12 repelling beads joined by 14 springs

Classical beads a to l move in three dimensions. Each of the springs ab, ak, bc, bi, cd, cl, de, ef, el, fg, fj, gh, hi, jk has the energy r²/2, and each of the 66 pairs of beads adds 1/r², r being their distance. Springs can cross. Enclose the lowest energy E₀.

Bounds are rounded outwards (lower ones down, upper ones up), the best c down, and energies in other dimensions up. Unless stated otherwise, gaps come from the printed bounds, and shares of the gap are rounded so that they add up.

For any w > 0, 1/r² ≥ m(w) − wr²/2 with m = √(2w), and equality at w = 2/r⁴. Giving each pair a weight w leaves Σ m(w) plus a quadratic form in the positions, with the matrix Ω = L − L(w), where L is the springs' graph Laplacian and L(w) that of the weights. So Ω ⪰ 0 proves E₀ ≥ Σ m(w).

Equal weights. The degrees are 2, 3, 3, 2, 3, 3, 2, 2, 2, 2, 2, 2, and det(λ − L) = λ(λ − 2)²(λ − 4)(λ² − 4λ + 2)(λ³ − 8λ² + 16λ − 6)(λ³ − 8λ² + 18λ − 10). Its lowest nonzero root, 0.48586, must cover the eigenvalue 12w of L(w), so w = 0.04048 (rounded down) and E₀ ≥ 18.77.

Paths. There are 14, 18, 22, 12 pairs at graph distances D = 1, 2, 3, 4. Try w = c/D⁴. By Cauchy–Schwarz a pair's r² is at most D times the sum of r² along a shortest path, so it loads each spring there by c/D³, shared equally among such paths. The loads, divided by c, are
bc ef: 1 + 4/8 + 7/27 + (9/2)/64 = 1.8296
ab bi fg fj: 1 + 3/8 + 6/27 + (15/4)/64 = 1.6558
ak gh hi jk: 1 + 2/8 + 4/27 + (41/12)/64 = 1.4515
cd cl de el: 1 + 2/8 + 3/27 + (31/12)/64 = 1.4015
Loads up to 1 keep Ω ⪰ 0, so c ≈ 0.5466. The unrounded c gives m ≈ 1.0455, 0.2614, 0.1162, 0.0653 and E₀ ≥ 22.68. Testing Ω directly allows c = 0.6711, for 25.13.

Free weights. E is convex in the Gram matrix of the beads, so its minimum in 11 dimensions is easy to find, and its unrounded distances give the best w, here rounded down.
pairs | D | r | w | m | r in 3D
ab bi fg fj | 1 | 1.431 | 0.477 | 0.9767 | 1.43
ak gh hi jk | 1 | 1.359 | 0.586 | 1.0826 | 1.36
bc ef | 1 | 1.510 | 0.384 | 0.8764 | 1.52
cd cl de el | 1 | 1.352 | 0.598 | 1.0936 | 1.35
ac ci eg ej | 2 | 2.501 | 0.0511 | 0.3197 | 2.52
ai gj | 2 | 2.364 | 0.064 | 0.3578 | 2.34
aj gi | 2 | 2.393 | 0.0609 | 0.3490 | 2.39
bd bl df fl | 2 | 2.569 | 0.0458 | 0.3027 | 2.58
bh bk fh fk | 2 | 2.512 | 0.0502 | 0.3169 | 2.51
ce | 2 | 1.898 | 0.153 | 0.5532 | 1.90
dl | 2 | 1.593 | 0.31 | 0.7874 | 1.56
ad al dg di dj gl il jl | 3 | 3.306 | 0.0167 | 0.1828 | 3.05–3.60
af bg bj fi | 3 | 2.997 | 0.0247 | 0.2223 | 2.99
ah gk hj ik | 3 | 3.158 | 0.0201 | 0.2005 | 3.13
be cf | 3 | 2.790 | 0.033 | 0.2569 | 2.79
ch ck eh ek | 3 | 3.215 | 0.0187 | 0.1934 | 3.23
ae cg cj ei | 4 | 3.286 | 0.0171 | 0.1849 | 3.30
ag ij | 4 | 3.364 | 0.0156 | 0.1766 | 3.35
bf | 4 | 2.898 | 0.0283 | 0.2379 | 2.89
dh dk hl kl | 4 | 3.622 | 0.0116 | 0.1523 | 3.28–4.01
hk | 4 | 3.436 | 0.0143 | 0.1691 | 3.40
Ω has the diagonal 0.65, 1.359, 1.06, 0.312, 1.06, 1.359, 0.65, 0.613, 0.65, 0.65, 0.613, 0.312, and exact elimination finds only the positive pivots 0.650, 0.939, 0.704, 0.117, 0.182, 0.247, 0.316, 0.06, 0.001, 0.01, 0.0007. So E₀ ≥ 27.425. Weights of 14 digits (0.01 s) give 27.445, and with the best of 150 descents in 3D,
27.445 ≤ E₀ ≤ 27.480.

Relative to the upper bound, the gap is 32% with equal weights, 17% with paths, 8.6% with the best c and 0.13% with free weights. The relaxed optimum spans 4 dimensions (numerically), with Σx² = 16.5, 11.7, 11.5, 1.27 along its principal axes. The trial has Σx² = 17.0, 12.5, 11.7. Of the gap, from unrounded values, 0.9% is the quadratic form Ω, and the tangents lose 99.1%, led by the rows of ad (59.3%), dh (36.2%) and dl (1.8%). The best energies found in 1D (54.194) and in 2D (30.863) obey the same bound.